The mixture A₆B in a one-dimensional trap, with contact forces

Six bosons A of mass 3 and one particle B of mass 4 move in ℝ, each with p²/2m + ½mx² (ħ = ω = 1). A pair at distance r has V = 0.25δ(r) for AA and V = −0.75δ(r) for AB. E is the ground-state energy.

Bounds, including those on the pairs' levels, are rounded outwards (lower ones down, upper ones up). The gap and percentages come from the printed numbers.

The total mass is 18 + 4 = 22. Post's identity makes H − 1/2 a sum of pair terms ½wp² + ½kr² + V, with k = mm′/22 and w = (m + m′)²/(22mm′). For gδ(r) the lowest level is η√(wk), where 2Γ(¾ − η/2)/Γ(¼ − η/2) = −γ and γ = g/(w³k)^¼.
pair | number | k | w | √(wk) | γ | η | level ≥
AA | 15 | 9/22 | 2/11 | 0.27273 | 1.1227 | 0.92368 | 0.2519
AB | 6 | 6/11 | 49/264 | 0.3182 | −3.08622 | −4.7366 | −1.5072
So E ≥ 0.5 + 15 × 0.2519 − 6 × 1.5072 = −4.7647.

The internal kinetic energy of A₆ can be reshared, since any normalized mix of pᵢ − P/N, pⱼ − P′/N′ and two species' relative momentum is conjugate to r, with P and P′ their total momenta. A share s from N bosons of total mass M gives like pairs w = 4s/M, and n unlike pairs √w = Σ√(s(N − 1)²/Mn) + √((M + M′)²/22MM′n). A gives 0.24 (was 9/11) to AA and 0.76 (was 2/11) to AB (10 ms to optimize).
pair | w, rounded down | √(wk) | γ | η | level ≥
AA | 0.24 × 2/9 ≥ 0.053333 | 0.1477 | 2.817 | 1.1735 | 0.1733
AB | [√(0.76 × 25/108) + √(11/216)]² ≥ 0.41615 | 0.4764 | −1.6844 | −1.3416 | −0.6392
Now E ≥ 0.5 + 15 × 0.1733 − 6 × 0.6392 = −0.7357.

From above take exp(−½Σar²), with a = 0.27 for AA and 1.5 for AB. A pair has ⟨r²⟩ = (1/2)R and ⟨δ⟩ = 1/√(πR), where R is its resistance in a network of conductances a. Modes within A have stiffness 6 × 0.27 + 1 × 1.5 = 3.12. Energies are rounded up.
pair | R | (1/4)a(1/m + 1/m′) | (1/4)kR | ⟨V⟩ | all such pairs
AA | 2/3.12 ≈ 0.6410 | 0.0450 | 0.0656 | 0.1762 | 4.3020
AB | (5/6)/3.12 + 1/9.000 ≈ 0.3782 | 0.2188 | 0.0516 | −0.6880 | −2.5056
With the centre of mass, E ≤ 2.2964.

So −0.7357 ≤ E ≤ 2.2964. The gap 3.0321 is 45% of the trial state's Σ|⟨V⟩| = 6.77, and resharing closed 57% of Post's. Gaussians of the unrounded widths overshoot the reshared levels by totals of 1.3395 for AA and 1.6673 for AB, leaving 0.0253 for the trial state's extra kinetic energy and rounding. Attraction wins, as E is below the free 3.5.

Changing only AB gives:
V for AB | A's share to AB | Post | reshared | upper
0.75δ(r) | 0.3 | 6.560 | 6.604 | 8.334
−0.375δ(r) | 0.53 | 2.173 | 2.851 | 4.204
−1.5δ(r) | 0.935 | −32.077 | −11.995 | −2.901